Contact forces on a line: energy bounds for ABC with masses 1 : 2 : 3

Particles on a continuous line, at zero total momentum, have H = Σpᵢ²/2mᵢ − Σgᵢⱼ δ(xᵢ − xⱼ), with ħ = 1, masses m_A = 1, m_B = 2 and m_C = 3, and couplings g_AC = 1, g_BC = 1 and g_AB = 1, 2 or 5. Bound the bottom E of the spectrum of ABC, and test its stability.

Bounds given as decimals are rounded outwards (lower ones down, upper ones up), and decimal values of ε down. Percentages come from the printed numbers.

Pairs. If the kinetic energy is shared out as Σaᵢⱼpᵢⱼ², with pᵢⱼ conjugate to xᵢ − xⱼ, each attractive pair contributes at least −g²/4a. With μ the reduced mass, the naive a = 1/(4μ) drops the pairs' overall motion, and Hall and Post's a = (mᵢ + mⱼ)/(2μΣm) does not. Their optimized version also mixes spectators' momenta into each pᵢⱼ (particles are numbered alphabetically). Percentages are gaps to the best upper bound, relative to its size.
For g_AB = 1, the attractive pairs AB, AC and BC get a = (3/8, 1/3, 5/24) and E ≥ −2/3 − 3/4 − 6/5 = −157/60 (51%), or a = (3/8, 4/9, 25/72) and E ≥ −2/3 − 9/16 − 18/25 ≥ −1.950 (13%). With p₁₂ = (p₁ − p₂)/2 − (2/13)p₃, p₁₃ = (p₁ − p₃)/2 − (5/24)p₂ and p₂₃ = (p₂ − p₃)/2 − (1/16)p₁, the shares can be a = (0.4367, 0.4170, 0.3288), rounded down, and E ≥ −1.933 (12%).
For g_AB = 2, the attractive pairs AB, AC and BC get a = (3/8, 1/3, 5/24) and E ≥ −8/3 − 3/4 − 6/5 = −277/60 (54%), or a = (3/8, 4/9, 25/72) and E ≥ −8/3 − 9/16 − 18/25 ≥ −3.950 (32%). With p₁₂ = (p₁ − p₂)/2 − (1/7)p₃, p₁₃ = (p₁ − p₃)/2 − (1/16)p₂ and p₂₃ = (p₂ − p₃)/2 + (1/12)p₁, the shares can be a = (0.59905, 0.32444, 0.27815), rounded down, and E ≥ −3.339 (11%).
For g_AB = 5, the attractive pairs AB, AC and BC get a = (3/8, 1/3, 5/24) and E ≥ −50/3 − 3/4 − 6/5 = −1117/60 (78%), or a = (3/8, 4/9, 25/72) and E ≥ −50/3 − 9/16 − 18/25 ≥ −17.95 (72%). With p₁₂ = (p₁ − p₂)/2 − (1/7)p₃, p₁₃ = (p₁ − p₃)/2 + (7/32)p₂ and p₂₃ = (p₂ − p₃)/2 + (9/28)p₁, the shares can be a = (0.7254, 0.2274, 0.2066), rounded down, and E ≥ −10.93 (4.7%).

Orderings. Cut space into the orderings of the particles, and split each contact's g into shares y and y′ for the two orderings that meet there. In one ordering, give the particles numbers u that step up by y from left to right. Completing the squares |∂ᵢΨ + 2mᵢuᵢΨ|², with Σmu shifted to 0, absorbs those shares and leaves the energy ε = −2[Σmu² − (Σmu)²/Σm], so E ≥ min ε. One choice is y = g/2. Another is Barta's, 2mᵢuᵢ = −∂ᵢ ln ψ for ψ = exp(−Σκᵢⱼ|xᵢ − xⱼ|) with κ = μg, and then ε is ψ's local energy. Mirror images are counted together.
For g_AB = 1, κ = 2/3 (AB), 3/4 (AC) and 6/5 (BC).
ordering | ε for y = g/2 | 2mu from ψ | its ε
ABC | −5/3 | −17/12, −8/15, 39/20 | −41/24
ACB | −17/12 | −17/12, −9/20, 28/15 | −1.909
BAC | −29/12 | −28/15, −1/12, 39/20 | −1.509
Halving is limited by BAC, where u = (0, 1/2, 1) and E ≥ −2[13/4 − (7/2)²/6] = −29/12 (40%). Barta's choice is limited by ACB, and gives E ≥ −1.909 (10%).
For g_AB = 2, κ = 4/3 (AB), 3/4 (AC) and 6/5 (BC).
ordering | ε for y = g/2 | 2mu from ψ | its ε
ABC | −41/12 | −25/12, 2/15, 39/20 | −2.809
ACB | −17/12 | −25/12, −9/20, 38/15 | −3.809
BAC | −65/12 | −38/15, 7/12, 39/20 | −2.409
Halving is limited by BAC, where u = (0, 1, 3/2) and E ≥ −2[31/4 − (11/2)²/6] = −65/12 (81%). Barta's choice is limited by ACB, and gives E ≥ −3.809 (27%).
For g_AB = 5, κ = 10/3 (AB), 3/4 (AC) and 6/5 (BC).
ordering | ε for y = g/2 | 2mu from ψ | its ε
ABC | −41/3 | −49/12, 32/15, 39/20 | −10.11
ACB | −17/12 | −49/12, −9/20, 68/15 | −13.51
BAC | −269/12 | −68/15, 31/12, 39/20 | −9.11
Halving is limited by BAC, where u = (0, 5/2, 3) and E ≥ −2[133/4 − (23/2)²/6] = −269/12 (115%). Barta's choice is limited by ACB, and gives E ≥ −13.51 (29%).

Best shares. Maximizing min ε, with y + y′ ≥ g at each contact, is a convex problem, whose solution is rounded here. The last column compares its multipliers with the orderings' probabilities in the best one-term trial state, each rounded so that they add up to 1. For g_AB = 1:
ordering | y | ε | probability
ABC | 0.558, 0.477 | −1.734 | 0.355 / 0.359
ACB | 0.594, 0.523 | −1.732 | 0.394 / 0.377
BAC | 0.442, 0.406 | −1.734 | 0.251 / 0.264
So E ≥ −1.734, and with six decimals in y, E ≥ −1.7329 (0.10%, 0.05 s).
For g_AB = 2:
ordering | y | ε | probability
ABC | 1.052, 0.365 | −3.013 | 0.370 / 0.388
ACB | 0.854, 0.635 | −3.014 | 0.352 / 0.313
BAC | 0.948, 0.146 | −3.015 | 0.278 / 0.299
So E ≥ −3.015, and with six decimals in y, E ≥ −3.014 (0.50%, 0.01 s).
For g_AB = 5:
ordering | y | ε | probability
ABC | 2.53, −0.04 | −10.48 | 0.411 / 0.424
ACB | 1.76, 1.04 | −10.49 | 0.250 / 0.207
BAC | 2.47, −0.76 | −10.50 | 0.339 / 0.369
So E ≥ −10.50, and with six decimals in y, E ≥ −10.483 (0.45%, 0.01 s).

Upper bounds. The state exp(−Σ c × gap between neighbours) is continuous if each rate c depends only on the two groups that the gap separates, and an ordering then has weight Π1/c, as does its mirror image.
For g_AB = 1, ψ has c = 17/12 (A|BC), 28/15 (B|AC) and 39/20 (C|AB), and the weighted mean of its unrounded ε gives E ≤ −1.728. Rates (1.4, 1.9, 2) give −1.7298, and a sum of six such terms gives −1.7311 (0.6 s).
For g_AB = 2, ψ has c = 25/12 (A|BC), 38/15 (B|AC) and 39/20 (C|AB), and the weighted mean of its unrounded ε gives E ≤ −2.978. Rates (2, 2.6, 2.1) give −2.989, and a sum of six such terms gives −2.999 (0.7 s).
For g_AB = 5, ψ has c = 49/12 (A|BC), 68/15 (B|AC) and 39/20 (C|AB), and the weighted mean of its unrounded ε gives E ≤ −10.34. Rates (4.1, 4.7, 2.3) give −10.404, and a sum of six such terms gives −10.436 (0.7 s).

Result. The same method bounds the fragments, whose energies are the break-up thresholds. For g_AB = 1, −1.7329 ≤ E ≤ −1.7311. The thresholds obey E(BC) ≥ −3/5, E(AC) ≥ −3/8 and E(AB) ≥ −1/3, so ABC is stable by at least 1.1. For g_AB = 2, −3.014 ≤ E ≤ −2.999. The thresholds obey E(AB) ≥ −4/3, E(BC) ≥ −3/5 and E(AC) ≥ −3/8, so ABC is stable by at least 1.6. For g_AB = 5, −10.483 ≤ E ≤ −10.436. The thresholds obey E(AB) ≥ −25/3, E(BC) ≥ −3/5 and E(AC) ≥ −3/8, so ABC is stable by at least 2.1.